Raising a 2-RDM bound without knowing the answer: 7 electrons in 6 orbitals of the isocyanato radical with its N–C–O angle at 180°

The isocyanato radical (CNO, SMILES [N]=C=O), with its N–C–O angle set to 180°. It lies in the xy plane. Bond lengths in Å: N–C 1.20; C–O 1.16. We keep 7 electrons in 6 localized ROHF/cc-pVDZ orbitals of the doublet, and freeze the other 14. Filled in the mean field: 1 = σ(N–C), 2 = sp(N), 3 = π(N–C). Half filled: 4 = pz(N) − pz(O). Empty: 5 = π*(N–C–O), 6 = σ*(N–C).

H = Σ h_pq E_pq + ½ Σ (pq|rs)(E_pq E_rs − δ_qr E_ps), where E_pq = a_p†a_q + b_p†b_q, and a and b annihilate up and down electrons. Our bounds are for this finite model, defined by these rounded integrals, with h_pq = h_qp, (pq|rs) = (qp|rs) = (rs|pq) and all others zero. All energies are in millihartree.
h11 = −4746, h22 = −3968, h33 = −3754, h44 = −3634, h55 = −2861, h66 = −3114, h12 = −178, h16 = −463, h26 = −86, h35 = −454
(11|11) = 853, (11|22) = 498, (11|33) = 611, (11|44) = 576, (11|55) = 545, (11|66) = 767, (22|22) = 763, (22|33) = 535, (22|44) = 542, (22|55) = 421, (22|66) = 538, (33|33) = 570, (33|44) = 506, (33|55) = 486, (33|66) = 592, (44|44) = 552, (44|55) = 440, (44|66) = 565, (55|55) = 530, (55|66) = 548, (66|66) = 751
(12|12) = 14, (13|13) = 84, (14|14) = 70, (15|15) = 28, (16|16) = 159, (23|23) = 58, (24|24) = 66, (25|25) = 41, (26|26) = 38, (34|34) = 23, (35|35) = 124, (36|36) = 36, (45|45) = 10, (46|46) = 32, (56|56) = 44
(11|12) = −22, (11|16) = 41, (11|26) = 64, (11|35) = 18, (22|12) = 21, (22|16) = 117, (22|26) = −55, (22|35) = 157, (33|12) = 10, (33|16) = 63, (33|26) = 27, (33|35) = 71, (44|12) = 16, (44|16) = 85, (44|26) = 19, (44|35) = 75, (55|12) = −12, (55|16) = −22, (55|26) = 37, (55|35) = −28, (66|12) = −15, (66|16) = 51, (66|26) = 45, (66|35) = 32
(12|16) = 30, (12|26) = −1, (12|35) = 28, (13|15) = −8, (13|23) = 33, (13|25) = 36, (13|36) = 12, (13|56) = 53, (14|24) = 36, (14|46) = 23, (15|23) = 16, (15|25) = 3, (15|36) = 29, (15|56) = −14, (16|26) = −21, (16|35) = 107, (23|25) = 46, (23|36) = 20, (23|56) = 14, (24|46) = 21, (25|36) = 8, (25|56) = 21, (26|35) = −24, (34|45) = 9

We want a good lower bound on the energy E of the lowest doublet, and will compare with a trial state only at the end. The variational 2-RDM (two-electron reduced density matrix) lower bound, or bootstrap, is a semidefinite program. Its unknowns are the one- and two-body moments (expectation values), and it minimizes ⟨H⟩ under conditions that the true state meets. The moments that it finds, the minimizer, need not be those of any state. They can be taken real, and averaged over spin rotations and the changes of orbitals' signs that leave H unchanged. For an open shell, averaging over rotations makes the program smaller but the bound weaker. We start with the sum rules ⟨N⟩ = 7, ⟨E_pq N⟩ = 7⟨E_pq⟩ and ⟨S²⟩ = ¾, and with ⟨O†O⟩ ≥ 0 for every O that removes two electrons (the P condition), adds two (Q) or moves one (G). At each step we try further conditions, going on to larger ones, up to a limit, if none gains much. We shortlist them by their results, and from that list keep the cheapest that gains at least half as much as the best.

For orbital 1, say, n1 = E11, m1 = 2 − n1, q1 = n1 − 1, S1 is its spin, and z1, s1 and d1 project on zero, single and double occupation. Numbers are computed in floating point unless they are called proved. Proved bounds are rounded outwards. Unproved energies and gains can be off by 1 in their last digit, as we round them so that they add up. Working uses the printed numbers, an expectation value given without working uses the unrounded moments, and a 0 may be a small number rounded.

Step 1. P, Q and G give −17079.019. We show a few of the moments, rounded, in units of 10⁻⁴.
moment | meaning | minimizer
m3 | holes in π(N–C) | 492
n5 | electrons in π*(N–C–O) | 391
q4 | excess electrons in orbital 4 | 202
m3n5 | holes in π(N–C) times electrons in π*(N–C–O) | 662
m3q4 | holes in π(N–C) times excess electrons in orbital 4 | 223
m1n6 | holes in σ(N–C) times electrons in σ*(N–C) | 201
S3·S4 | spin correlation of π(N–C) and orbital 4 | 50
S3·S5 | spin correlation of π(N–C) and π*(N–C–O) | −47
S1·S3 | spin correlation of σ(N–C) and π(N–C) | −44
E53² | a pair from π(N–C) to π*(N–C–O) | −2187
E61E53 | electrons from σ(N–C) to σ*(N–C) and from π(N–C) to π*(N–C–O) | −1484
E61² | a pair from σ(N–C) to σ*(N–C) | −1036

Erdahl's T1 condition is ⟨O†O + OO†⟩ ≥ 0 for any sum O of products of three annihilators. The three-body terms cancel. T2 is like T1, but for products of a creator followed by two annihilators. The negative eigenvalues of the whole T1 matrix, over spin orbitals, add up to −765 in those units, with most weight on products of the orbitals 345 (20%), 136 (9%), 156 (9%) and 126 (8%). Those of T2 add up to −2647, led by 5†45 (5%), 3†16 (4%), 5†16 (4%) and 5†35 (4%).

To find the numbered tests, we scan thousands of simple inequalities at the minimizer, and pick a few that it breaks, favouring short ones with a large estimated gain.

(1) An odd number of electrons in π(N–C) leaves a net spin. With Y = m3 − 1 and T = 2 S1 + S3 + 2 S6, Y + 2Tz is odd, so its square is at least 1, and averaging over rotations gives 3Y² + 4T² ≥ 3.
⟨Y²⟩ = ⟨1 − m3 + 2 z3⟩ = 10000 − 492 + 2(166) = 9840
⟨T²⟩ = ⟨3 s1 + ¾ s3 + 3 s6 + 4 S1·S3 + 8 S1·S6 + 4 S3·S6⟩ = 3(64) + ¾(159) + 3(59) + 4(−44) + 8(−35) + 4(11) ≈ 76
⟨3Y² + 4T² − 3⟩ = 3(9840) + 4(76) − 30000 = −176, which is impossible.

(2) While orbital 4 holds one electron, the other orbitals have spin 0 or 1, to make ½ in all. Then S4·S = ½(S² + S4² − (S − S4)²) is ¾ or −¼. So S4·S ≤ ¾ s4.
⟨S4·S⟩ = ⟨¾ s4 + S1·S4 + S2·S4 + S3·S4 + S4·S5 + S4·S6⟩ = ¾(9796) + 6 + (−11) + 50 + 12 + (−15) = 7389
⟨¾ s4 − S4·S⟩ = ¾(9796) − 7389 = −42, which is impossible.

(3) The spin of π*(N–C–O) can couple to σ(N–C) only while that holds one electron, and S1·S5 is −¾ in a singlet and ¼ in a triplet. So S1·S5 ≤ ¼ s1.
⟨¼ s1 − S1·S5⟩ = ¼(64) − 23 = −7, which is impossible.

T2′ extends T2 by letting each of its two squares add its own single annihilators, on any of the same orbitals, to O. Braces limit O to some orbitals. Three sets in braces give the orbitals for each of O's three factors. Doublet or quartet limits O to that spin. We can ask that a few orbitals have a positive reduced density matrix, with only the electron numbers and spins that the other orbitals can complete. Its higher moments are new unknowns, shared with any other condition on those orbitals.
A condition's cost is its number of Lagrange multipliers: one for an equation or inequality, and r(r + 1)/2 for each spin block with r rows, which makes 2034 for P, Q and G. Its least eigenvalue is that of its matrix at the current minimizer, in the moments' units, with a row for each distinct product of operators. Its gain is the rise in the bound when we add it and solve again. A density matrix has a row for each allowed state. Higher moments are chosen to make the least eigenvalue as large as possible, even where kept conditions share them.
To search for good orbitals for a type of condition, we estimate the gains of many choices, solve with up to three of the most promising, and list the best. Other candidates may just take the orbitals of a numbered test. In all we solve with 18 conditions, and list 10.
condition | cost | least eigenvalue | gain
(3) alone | 1 | – | 0.046
(1) alone | 1 | – | 0.051
(2) alone | 1 | – | 0.207
(2) for every choice of orbitals | 6 | – | 0.207
density matrix of {1,5} | 15 | −3.3 | 0.046
T2 on {1,2} | 39 | 3.5 | 0.000
T2′ on {5}†{6}{1,6} | 46 | −4.6 | 0.034
density matrix of {1,2,6} | 104 | −1.4 | 1.096
T1 on {1,2,5,6} | 220 | −17 | 1.208
quartet T2 on {1,3,6}†{1,5}{1,2,3,6} | 231 | −16 | 1.206
We keep the density matrix of {1,2,6}, and the bound rises to −17077.923.

Step 2. From here on we mostly pick moments that have changed a lot, or that a test below depends on.
moment | meaning | last minimizer | minimizer
m1 | holes in σ(N–C) | 132 | 128
m2 | holes in sp(N) | 110 | 82
z1 | σ(N–C) empty | 34 | 37
S4·S5 | spin correlation of orbital 4 and π*(N–C–O) | 12 | −7
E53² | a pair from π(N–C) to π*(N–C–O) | −2187 | −2211

The negative eigenvalues of T1 add up to −627, led by 345 (21%), 136 (10%), 346 (8%) and 235 (8%). Those of T2 add up to −2272, led by 5†35 (5%), 5†16 (4%), 5†45 (4%) and 6†35 (4%).

(4) The spin of σ(N–C) can't pair fully with π(N–C) and σ*(N–C) at once. They have spin j ≤ 1, and its product with a spin ½ is at least −(j + 1)/2. So S1·(S3 + S6) ≥ −s1.
⟨s1 + S1·S3 + S1·S6⟩ = 54 + (−36) + (−34) = −16, which is impossible.

(5) W = S1·S6 − S1·S5 vanishes unless σ(N–C) has an unpaired electron. If only orbital 6 has one too, W ≥ −¾, and if only 5 has, W ≥ −¼. If both have, W is 0 in the quartet and ±½√3 in the doublets. So, rounding down, W ≥ −⅞ s1.
⟨⅞ s1 + S1·S6 − S1·S5⟩ = ⅞(54) + (−34) − 23 = −9.75, which is impossible.

We solve with 14 conditions, and list 8.
condition | cost | least eigenvalue | gain
(4) alone | 1 | – | 0.152
T1 on {3,4,5} | 37 | −67 | 0.455
quartet T2 on {1,2,3,5}†{1,6}{3,6} | 78 | −9.4 | 0.261
density matrix of {1,3,6} | 104 | −0.52 | 0.581
density matrix of {1,5,6} | 104 | −1.5 | 0.695
T2′ on {5,6}†{1}{5,6} | 115 | −17 | 0.323
T1 on {1,2,5,6} | 220 | −10 | 0.335
T2 on {1,5,6} | 423 | −18 | 0.352
We keep T1 on {3,4,5}, and the bound rises to −17077.468.

Step 3.
moment | meaning | last minimizer | minimizer
n5n6 | electrons in π*(N–C–O) times electrons in σ*(N–C) | 116 | 123
S1·S4 | spin correlation of σ(N–C) and orbital 4 | 10 | 17
S3·S4 | spin correlation of π(N–C) and orbital 4 | 53 | 17
S4·S5 | spin correlation of orbital 4 and π*(N–C–O) | −7 | −31
E51E63 | electrons from σ(N–C) to π*(N–C–O) and from π(N–C) to σ*(N–C) | 92 | 37

The negative eigenvalues of T1 add up to −377, led by 146 (16%), 136 (14%), 156 (9%) and 126 (9%). Those of T2 add up to −1634, led by 5†16 (6%), 3†16 (4%), 1†16 (4%) and 1†15 (4%).

(6) This tests the amplitude for moving a pair from π*(N–C–O) to σ*(N–C) with the T2 operators u = E51a6, v = E61a5 and w = E65a1, writing (u,v) for ⟨u†v + vu†⟩.
(u,u) = ⟨n6 + ½ m1n5 − ½ m1n6 − ½ n5n6 − 2 S1·S5⟩ = 147 + ½(111) − ½(201) − ½(123) − 2(23) = −5.5, which is already impossible
(v,v) = ⟨n5 − ½ m1n5 + ½ m1n6 − ½ n5n6 − 2 S1·S6⟩ = 380 − ½(111) + ½(201) − ½(123) − 2(−36) = 435.5
(w,w) = ⟨n5 − ½ m1n5 + ½ m1n6 − ½ n5n6 − 2 S5·S6⟩ = 380 − ½(111) + ½(201) − ½(123) − 2(−29) = 421.5
(u,v) = ⟨−½ E65²⟩ = −½(94) = −47
(u,w) = ⟨−½ E65²⟩ = −½(94) = −47
(v,w) = ⟨−½ n5 + ¼ m1n5 − ¼ m1n6 + ¼ n5n6 − S1·S5 + S1·S6 + S5·S6⟩ = −½(380) + ¼(111) − ¼(201) + ¼(123) − 23 + (−36) + (−29) ≈ −270
For O = 3u + v + w, (O,O) = 9(−5.5) + 435.5 + 421.5 + 6(−47) + 6(−47) + 2(−270) = −296.5, which is impossible.

(7) The spin of orbital 4 can couple to σ(N–C) only while that holds one electron. So S1·S4 ≤ ¼ s1.
⟨¼ s1 − S1·S4⟩ = ¼(55) − 17 = −3.25, which is impossible.

We solve with 16 conditions, and list 9.
condition | cost | least eigenvalue | gain
(6) alone | 1 | – | 0.299
(7) alone | 1 | – | 0.012
(6) with any coefficients | 6 | −30 | 0.337
density matrix of {1,4} | 15 | −1.7 | 0.012
density matrix of {1,5,6} | 104 | −1.6 | 0.806
T2 on {1,4,6} | 423 | −25 | 0.414
quartet T2 on {1,3,5,6}†{1,3,5,6}{2,3,5,6} | 820 | −15 | 1.703
T1 on {1,2,3,5,6} | 875 | −19 | 2.030
T2′ on {1,3,5,6}†{1,6}{1,5,6} | 898 | −20 | 0.840
We keep quartet T2 on {1,3,5,6}†{1,3,5,6}{2,3,5,6}, and the bound rises to −17075.765.

Step 4.
moment | meaning | last minimizer | minimizer
m3 | holes in π(N–C) | 445 | 387
q4 | excess electrons in orbital 4 | 123 | 63
s4 | orbital 4 singly occupied | 9876 | 9937
m1q4 | holes in σ(N–C) times excess electrons in orbital 4 | 26 | 18
E53² | a pair from π(N–C) to π*(N–C–O) | −2144 | −2157

The negative eigenvalues of T1 add up to −203, led by 146 (27%), 136 (8%), 156 (7%) and 345 (6%). Those of T2 add up to −875, led by 4†16 (7%), 6†46 (4%), 5†35 (4%) and 1†14 (3%).

(8) An odd number of electrons in sp(N), π(N–C), orbital 4 and π*(N–C–O) leaves a net spin. With Y = m2 + m3 − q4 − n5 and T = S2 + S3 + S4 + S5, Y + 2Tz is odd, so 3Y² + 4T² ≥ 3.
⟨Y²⟩ = ⟨1 + m2 + m3 + n5 + 2 z2 + 2 z3 − s4 + 2 d5 + 2 m2m3 − 2 m2q4 − 2 m2n5 − 2 m3q4 − 2 m3n5 + 2 q4n5⟩ = 10000 + 65 + 387 + 373 + 2(17) + 2(144) − 9937 + 2(136) + 2(41) − 2(39) − 2(75) − 2(73) − 2(615) + 2(40) = 40
⟨T²⟩ = ⟨¾ s2 + ¾ s3 + ¾ s4 + ¾ s5 + 2 S2·S3 + 2 S2·S4 + 2 S2·S5 + 2 S3·S4 + 2 S3·S5 + 2 S4·S5⟩ = ¾(31) + ¾(100) + ¾(9937) + ¾(101) + 2(5) + 2(−7) + 2(−1) + 2(12) + 2(−47) + 2(−49) ≈ 7453
⟨3Y² + 4T² − 3⟩ = 3(40) + 4(7453) − 30000 = −68, which is impossible.

(9) This tests the amplitude for moving an electron from sp(N) to σ*(N–C) with the T2 operators u = E41a6, v = E46a1, w = E42a1 and x = E46a6.
(u,u) = ⟨½ m1 + ½ n6 + ½ m1q4 − ½ m1n6 − ½ q4n6 − 2 S1·S4⟩ = 3
(v,v) = ⟨½ m1 + ½ n6 + ½ m1q4 − ½ m1n6 − ½ q4n6 − 2 S4·S6⟩ = 25
(w,w) = ⟨1 − ½ m1 − ½ m2 − q4 + ½ m1m2 + ½ m1q4 + ½ m2q4 − 2 S2·S4⟩ = 9899
(x,x) = ⟨½ + ½ q4 − ½ n6 + d6 − ½ q4n6⟩ = 4979
(u,v) = ⟨−¼ m1 − ¼ n6 − ¼ m1q4 + ¼ m1n6 + ¼ q4n6 + S1·S4 − S1·S6 + S4·S6⟩ = 44
(u,w) = ⟨−½ E62 + ½ E61E12 − ½ E42E64⟩ = 285
(u,x) = ⟨½ E61n6 + ½ E41E64⟩ = −191
(v,w) = ⟨E62 − ½ E62m1 + E42E64⟩ = −572
(v,x) = ⟨−½ E61 + ½ E61n6 − ½ E61q4 − ½ E41E64⟩ = 130
(w,x) = ⟨½ E61E62⟩ = 98
For O = 13u − 13v − w + x, (O,O) = 169(3) + 169(25) + 9899 + 4979 − 338(44) − 26(285) + 26(−191) + 26(−572) − 26(130) − 2(98) = −26086, which is impossible.

We solve with 15 conditions, and list 9.
condition | cost | least eigenvalue | gain
(8) alone | 1 | – | 0.024
T2 on {4}†{1,6}{2,6} | 34 | −27 | 0.351
T2′ on {1,2,6}†{4}{1,2,6} | 396 | −31 | 0.540
T2 on {1,4,6} | 423 | −17 | 0.202
density matrix of {1,2,4,6} | 846 | −0.94 | 1.084
density matrix of {2,3,4,5} | 846 | −0.20 | 0.199
T1 on {1,2,3,5,6} | 875 | −10 | 0.957
quartet T2 on {2,3,5}†{1,3,4,5,6}{2,3,4,5,6} | 1035 | −5.7 | 0.068
all of T1 | 2695 | −33 | 1.792
We keep the density matrix of {1,2,4,6}, and the bound rises to −17074.681.

Step 5.
moment | meaning | last minimizer | minimizer
S1·S4 | spin correlation of σ(N–C) and orbital 4 | 20 | −4
S4·S5 | spin correlation of orbital 4 and π*(N–C–O) | −49 | −26
S4·S6 | spin correlation of orbital 4 and σ*(N–C) | 9 | −8
E21 | an electron from σ(N–C) to sp(N) | 39 | 40
E61 | an electron from σ(N–C) to σ*(N–C) | 106 | 104

The negative eigenvalues of T1 add up to −96, led by 335 (13%), 136 (10%), 156 (10%) and 146 (8%). Those of T2 add up to −424, led by 5†16 (5%), 5†35 (5%), 3†26 (4%) and 5†36 (4%).

We solve with 10 conditions, and list 7.
condition | cost | least eigenvalue | gain
density matrix of {1,3,5,6} | 846 | −0.18 | 0.798
T1 on {1,2,3,5,6} | 875 | −9.2 | 0.622
density matrices of {1,3,4,5} and {1,3,5,6} | 1692 | −0.23 | 1.020
all of T1 | 2695 | −9.2 | 0.817
T2′ on {1,2,3,6}†{3,5,6}{1,3,5,6} | 2785 | −5.8 | 0.230
T2 on {1,2,3,5,6}†{2,5,6}{1,2,3,5,6} | 6600 | −9.1 | 0.617
T2′ on {1,2,3,5,6}†{1,5,6}{1,2,3,5,6} | 7705 | −11 | 0.897
We keep the density matrix of {1,3,5,6}, and the bound rises to −17073.883.

We stop here, at our limit of five steps.

How much is still missing? The bound has risen by 5.136, while the sum of T2's negative eigenvalues, in units of 10⁻⁴, has gone from −2647 to −279. But that sum can't see what T2 itself misses, so a small one doesn't mean a small gap. To know, we need an upper bound.
A configuration lists the number of electrons in each orbital. The upper bound comes from a trial state, here the lowest doublet eigenvector, at −17072.635. Its main configurations, with their weights rounded down, are 222100 97.4%, 220120 1.1%, 121111 0.59%, 221110 0.27%, 022102 0.20%, 211111 0.10%. So the gap was 6.384 and is now 1.248, with 80% of it closed.

These five additions cost 2653. Leaving out each addition in turn would lose 0.000, 0.573, 0.064, 1.433 and 0.798. So the density matrix of {1,2,6} could now be dropped. For comparison, P, Q and G would leave 1.601 with all of T1 at a cost of 2695, or 0.136 with all of T2′ at a cost of 30201.

For the member of the multiplet with Sz = S, which S₊ annihilates, instead of the average over rotations, P, Q and G alone would cost 5772 and leave an energy gap of 2.343.

For the conditions that we kept, the Lagrange multipliers write H as a constant plus terms with nonnegative expectation values (a sum-of-squares certificate, too long to print). Rounding them and the trial state, checking in exact arithmetic and rounding the result outwards proves −17073.883 ≤ E ≤ −17072.634.
Evaluating the certificate in the trial state shows where the remaining gap is, rounded so as to add up: 0.049 in P, 0.052 in Q, 0.433 in G, 0.002 in the density matrix of {1,2,6}, 0.177 in T1 on {3,4,5}, 0.168 in quartet T2 on {1,3,5,6}†{1,3,5,6}{2,3,5,6}, 0.199 in the density matrix of {1,2,4,6} and 0.168 in the density matrix of {1,3,5,6}.